Relaxation rate of a birth–death process with mate-limited reproduction

A count n = 0, 1, 2, … rises by one at rate b(n) = 3(n + 1) + 4n²/(n + 3) (stimulated and spontaneous emission + mate-limited reproduction) and falls by one at rate d(n) = 0.5n(n + 1) (recombination with an excess partner). Bound the generator's gap Δ, with no cut-off on n.

Bounds are rounded outwards (lower ones down, upper ones up), and the constant B in Hardy's inequality is rounded up. Percentages come from the printed bounds.

For any observable f, the differences f(n+1) − f(n) decay under a tridiagonal matrix whose row n is −d(n), a(n) = b(n) + d(n+1), −b(n+1). Constants drop out, so its lowest level is Δ. A positive trial vector with successive ratios v(n) gives Chen's Barta-type bound Δ ≥ inf κ(n), κ = a(n) − d(n)/v(n−1) − b(n+1)v(n).
With v = 1, κ = (n³ + n² − 30n − 36)/[(n + 3)(n + 4)], and runs −3, −3.2, −2.8, −15/7, −19/14, −0.5, …. Its least value is at n = 1, and gives no bound.

From π(n+1)/π(n) = b(n)/d(n+1), the equilibrium π runs 0.00095, 0.0029, 0.0067, 0.014, 0.024, 0.039, 0.057, 0.075, 0.091, 0.10, 0.11, 0.10, 0.092, 0.079, 0.063, 0.048, 0.035, 0.024, 0.015, 0.0097, 0.0058, 0.0033, …, with median 10. Hardy's inequality gives Δ ≥ 1/(4B), where B is the largest product of a tail's probability and the resistance Σ1/(πb) between it and the median. From the unrounded π, the largest on each side are 0.000953 × 420 for n ≤ 0 and 0.286 × 0.427 for n ≥ 13. So Δ ≥ 1/(4 × 0.401) ≥ 0.623.

To force κ ≥ x, take p(n) = b(n+1)v(n) from the pivots p(n) = a(n) − x − b(n)d(n)/p(n−1):
n | b | d | a | p at x = 2.04, rounded down | at 2.05, up
0 | 3 | 0 | 4 | 1.96 | 1.95
1 | 7 | 1 | 10 | 4.388 | 4.361
2 | 12.2 | 3 | 18.2 | 7.819 | 7.758
3 | 18 | 6 | 28 | 12.14 | 12.03
4 | 169/7 | 10 | 274/7 | 17.21 | 17.03
5 | 30.5 | 15 | 51.5 | 22.87 | 22.59
6 | 37 | 21 | 65 | 28.98 | 28.56
7 | 43.6 | 28 | 79.6 | 35.43 | 34.81
8 | 553/11 | 36 | 1048/11 | 42.15 | 41.24
9 | 57 | 45 | 112 | 49.1 | 47.76
10 | 829/13 | 55 | 1687/13 | 56.29 | 54.29
11 | 494/7 | 66 | 1040/7 | 63.78 | 60.73
12 | 77.4 | 78 | 168.4 | 71.7 | 66.94
13 | 84.25 | 91 | 189.25 | 80.28 | 72.67
14 | 1549/17 | 105 | 3589/17 | 89.9 | 77.42
15 | 98 | 120 | 234 | 101.1 | 80.06
16 | 1993/19 | 136 | 4900/19 | 114.7 | 77.66
17 | 111.8 | 153 | 282.8 | – | 60.49
18 | 831/7 | 171 | 2161/7 | – | −28.93
As p(16) ≥ b(17), continue with v = 1. Then κ(17 + j) − 2.04 ≥ (25j³ + 1249j² + 19684j + 94980)/[25(j + 20)(j + 21)] ≥ 0, so Δ ≥ 2.04. The pivot −28.93 shows that a finite block has a level at or below 2.05, so Δ ≤ 2.05.

The same two tests, with x optimized:
pivots kept | tail v | Δ ≥ | Δ ≤ | width over the best upper bound | seconds
4 | 1 | none | 2.42 | – | 0.1
8 | 1 | 0.236 | 2.16 | 94% | 0.1
12 | 1 | 1.90 | 2.084 | 9.0% | 0.1
15 | 1 | 2.031 | 2.061 | 1.5% | 0.1
19 | 1 | 2.0455 | 2.0488 | 0.16% | 0.1
23 | 1 | 2.04646 | 2.04672 | 0.013% | 0.1
27 | 1 | 2.04651 | 2.04653 | <0.001% | 0.1

So 2.04651 ≤ Δ ≤ 2.04653, a width of under 0.001% of the upper bound. Hardy reaches 30% of that bound. The test function n has ⟨b⟩/Var n ≈ 67.3/14.3, about 2.30 times that bound (uncertified).